H in a harmonic well: a short moment bootstrap, with its complete proof

An electron moves at distance r from a charge 1 fixed at the origin, and at distance ρ from the z axis. A harmonic trap centred on the origin has frequency 0.8 along z and 0 across. E is the ground-state energy. In atomic units
  H = −∇²/2 + V, with V = 8z²/25 − 1/r.
A large variational calculation gives a computed E, which guides the searches but is not used in the proofs. The task is to bound E from both sides without a basis set, by a proof that can be checked by hand.

The configurations are 0 ≤ ρ ≤ r, and V = −1/r + 8r²/25 − 8ρ²/25. The lowest state is unique and has no nodes, so it is a function of r and ρ. With Δ = ∇²,
  |∇r|² = 1, |∇ρ|² = 1, ∇r·∇ρ = ρ/r, Δr = 2/r, Δρ = 1/ρ.

Let ψ be the lowest state, ⟨X⟩ the mean of X with weight |ψ|², and g = ∇ ln ψ. For any function f, ⟨f(H − E)⟩ = 0, which after integrating by parts reads
  ⟨f|g|²/2 + f(V − E) − Δf/4⟩ = 0.
For any vector field Y, integrating by parts gives
  ⟨Y·g + div Y/2⟩ = 0,
where div(h∇v) = ∇h·∇v + hΔv. Here Y and ∇f must stay bounded near the charges, have no jumps, and grow at most like a power, so that no boundary term is left. The bootstrap keeps a few of these identities, forgets that they come from a wave function, and allows any probability distribution of the configuration and of g that satisfies them. The bound is the lowest energy of any allowed distribution. An identity that this distribution already satisfies can't improve it alone. One that it violates may not either, if other distributions tie with it. To prove a bound, add the identities with multipliers, so that f and Y become sums, and κ multiplies the virial theorem, ⟨|g|²/2 − V′/2⟩ = 0, where V′ is the derivative of V with respect to a dilation, which multiplies each term by its degree in length. Completing the square in g gives
  ⟨f(V − E) − κV′/2 − Δf/4 + div Y/2 − |Y|²/(2(f + κ))⟩ ≤ 0, provided that f ≥ 0 and f + κ ≥ 0.
So if the function in these brackets is nowhere negative with E₀ in place of E, then (E − E₀)⟨f⟩ ≥ 0, and E ≥ E₀. “Proved” means that this was verified rigorously for all configurations by Bernstein subdivision. Proved bounds are rounded outwards, the window comes from the printed bounds, and its percentage is rounded up. Limits are for ε → 0⁺, and a vanishing probability can still add to a mean that is large there. The distributions are rounded, so they meet even the kept identities only to within about 3% of their terms.

Each round scans a list of 11 simple identities for single additions, taking each f with its matching Y. It also looks for groups, by adding all the identities up to some degree and, if they gain, dropping the least useful in turn. It sets aside additions that gain too little, are numerically doubtful, or would bring more than 6 new identities or 9 in all. Of the rest it keeps the one with the largest estimate of ln(old gap/new gap)/(n + 1), even if another has a better bound. Here n is the number of identities added, and the gap is to the computed E. Any other additions shown are picked afterwards, and only if their bounds are worse and don't nearly tie. The tests on the distributions also come afterwards, and play no part in the choice.

Start with (1) and (2):
  (1) f = 1: ⟨|g|²⟩/2 − ⟨1/r⟩ + 8⟨r²⟩/25 − 8⟨ρ²⟩/25 − E = 0.
  (2) Y = ∇r: ⟨∇r·g⟩ + ⟨1/r⟩ = 0.
With f = 1 and Y = ∇r, E ≥ −0.5 is proved.
The allowed distribution with the lowest energy is about this one (computed), which no wave function has:
  probability 1 at r = 1, ρ = 1 (perpendicular to the axis), with g = −∇r

Round 1. Some of the candidate identities, tested on this distribution with E = −0.5:
  (3) f = r: ⟨r|g|²⟩/2 − ⟨1/r⟩/2 − 1 + 8⟨r³⟩/25 − 8⟨rρ²⟩/25 − E⟨r⟩ = 0.
    Here the left side is 0.50 − 0.50 − 1.00 + 0.32 − 0.32 + 0.50 ≈ −0.50.
  (4) Y = r∇r: ⟨r∇r·g⟩ + 3/2 = 0.
    Here the left side is −1.00 + 1.50 ≈ 0.50.
  (5) Y = ρ∇ρ: ⟨ρ∇ρ·g⟩ + 1 = 0.
    Here the left side is −1.00 + 1.00 ≈ 0.00.
  (6) f = ρ²: ⟨ρ²|g|²⟩/2 − 1 − ⟨ρ²/r⟩ + 8⟨r²ρ²⟩/25 − 8⟨ρ⁴⟩/25 − E⟨ρ²⟩ = 0.
    Here the left side is 0.50 − 1.00 − 1.00 + 0.32 − 0.32 + 0.50 ≈ −1.00.
  (7) Y = ρ²∇r: ⟨ρ²∇r·g⟩ + 2⟨ρ²/r⟩ = 0.
    Here the left side is −1.00 + 2.00 ≈ 1.00.
  (8) The virial theorem, from ⟨[H, G]⟩ = 0 for the generator G of dilations: ⟨|g|²⟩/2 − ⟨1/r⟩/2 − 8⟨r²⟩/25 + 8⟨ρ²⟩/25 = 0.
    Here the left side is 0.500 − 0.500 − 0.320 + 0.320 ≈ 0.000.
  (9) f = r²: ⟨r²|g|²⟩/2 − 3/2 − ⟨r⟩ + 8⟨r⁴⟩/25 − 8⟨r²ρ²⟩/25 − E⟨r²⟩ = 0.
    Here the left side is 0.50 − 1.50 − 1.00 + 0.32 − 0.32 + 0.50 ≈ −1.50.
  (10) Y = r²∇r: ⟨r²∇r·g⟩ + 2⟨r⟩ = 0.
    Here the left side is −1.00 + 2.00 ≈ 1.00.
Adding identities to those kept so far would give (computed):
  (6) and (7): no gain (meaning under about 1% of what is left to gain)
  (3), (4) and (5): E ≥ −0.402
  (8): no gain
  (9) and (10): no gain
Keep (3), (4) and (5). Leaving one of them out would give, for example (computed):
  (3) and (4) alone: no gain
  (3) and (5) alone: no gain
With none left out, the optimum is near f = 1 + 0.00286r and Y = (1.05 + 0.245r)∇r − 0.247ρ∇ρ.
The search goes on, and adds identities in three more rounds. A short proof is then sought for each round in turn, from the last back, and this is the latest round that gives one. The best bound proved along the way, by Bernstein subdivision, is E ≥ −0.31767, with f = 1 + 0.2396r + 0.0117r², Y = (1.2051 + 0.454r + 0.279r²)∇r + (−0.12253ρ − 0.27rρ)∇ρ and κ = 0.17.

For a short proof, settle for E₀ = −0.41. Try larger and larger scales for the multipliers, rounding them to whole numbers one at a time and optimizing the rest again. The shortest proof found has f = 32 and Y = (33 + 8r)∇r − 8ρ∇ρ. Then
  Δf = 0
  div Y = 66/r + 8
  |Y|² = (33 + 8r)² − 16ρ²(33 + 8r)/r + 64ρ²
  U = f(V − E₀) − Δf/4 + div Y/2 = 1/r + 17.12 + 10.24r² − 10.24ρ²
No term of f is negative, so it remains to show that 2fU ≥ |Y|². Multiply by D = 25r, which is positive:
  2DU = 50 + 856r + 512r³ − 512rρ²
  D|Y|² = 27225r + 13200r² − 13200ρ² + 1600r³ − 1600rρ²
  N = D(2fU − |Y|²) = 1600 + 167r − 13200r² + 13200ρ² + 14784r³ − 14784rρ²
Put ρ = rv, with r ≥ 0 and 0 ≤ v ≤ 1. Then
  N = 1600 + 167r − 13200r² + 14784r³ + 13200r²v² − 14784r³v² = 300r(1 − v²)(4 − 7r)² + 400(1 − v²)(2 − 3r)² + 84r³(1 − v²) + 167r + 1600v²
In the final forms, every term is a product of squares and of factors that are nonnegative in the allowed ranges, so N ≥ 0 everywhere, and E ≥ −0.41.

For an upper bound, try ψ = P exp(−S), with S = αr and P a polynomial. With the parameters optimized (computed), a constant polynomial gives −0.2657.
For one more term in it, eight candidates are tried. The best, and a few of those that do clearly worse, would give:
  r² − ρ²: −0.3017
  r⁴: −0.2732
  r³: −0.2771
  ρ²: −0.2820
Keep r² − ρ².
The other seven are tried for the next term, and are listed in the same way:
  rρ²: −0.3020
  r⁴: −0.3041
  ρ²: −0.3033
  r: −0.3124
Keep r.

Take S = 3r/2 and P = 3 − (r² − ρ²) + 2r. By the variational principle E ≤ ⟨WP² + |∇P|²/2⟩/⟨P²⟩, where ⟨X⟩ is now the mean of X with weight exp(−2S). Here
  W = V + ΔS/2 − |∇S|²/2 = 1/(2r) − 9/8 + 8r²/25 − 8ρ²/25
  P² = 9 + 12r − 2r² + 6ρ² − 4r³ + 4rρ² + r⁴ − 2r²ρ² + ρ⁴
  |∇P|²/2 = 2 − 4r + 4ρ²/r + 2r² − 2ρ²
Averaged over directions, ρ² → 2r²/3, ρ⁴ → 8r⁴/15 and ρ⁶ → 16r⁶/35. The radial integral has the weight r², with r from 0 to ∞. Every integrand is then a polynomial times an exponential, and ∫rⁿ exp(−kr) = n!/kⁿ⁺¹.
With the exact means, ⟨P²⟩ = 583/27 and ⟨WP² + |∇P|²/2⟩ ≈ −6.7293, which proves E ≤ −0.3116.

Together, −0.41 ≤ E ≤ −0.3116, a window of 0.0984. The continuum starts at 0.4, so the state is bound, and the window is at most 14% of its binding energy.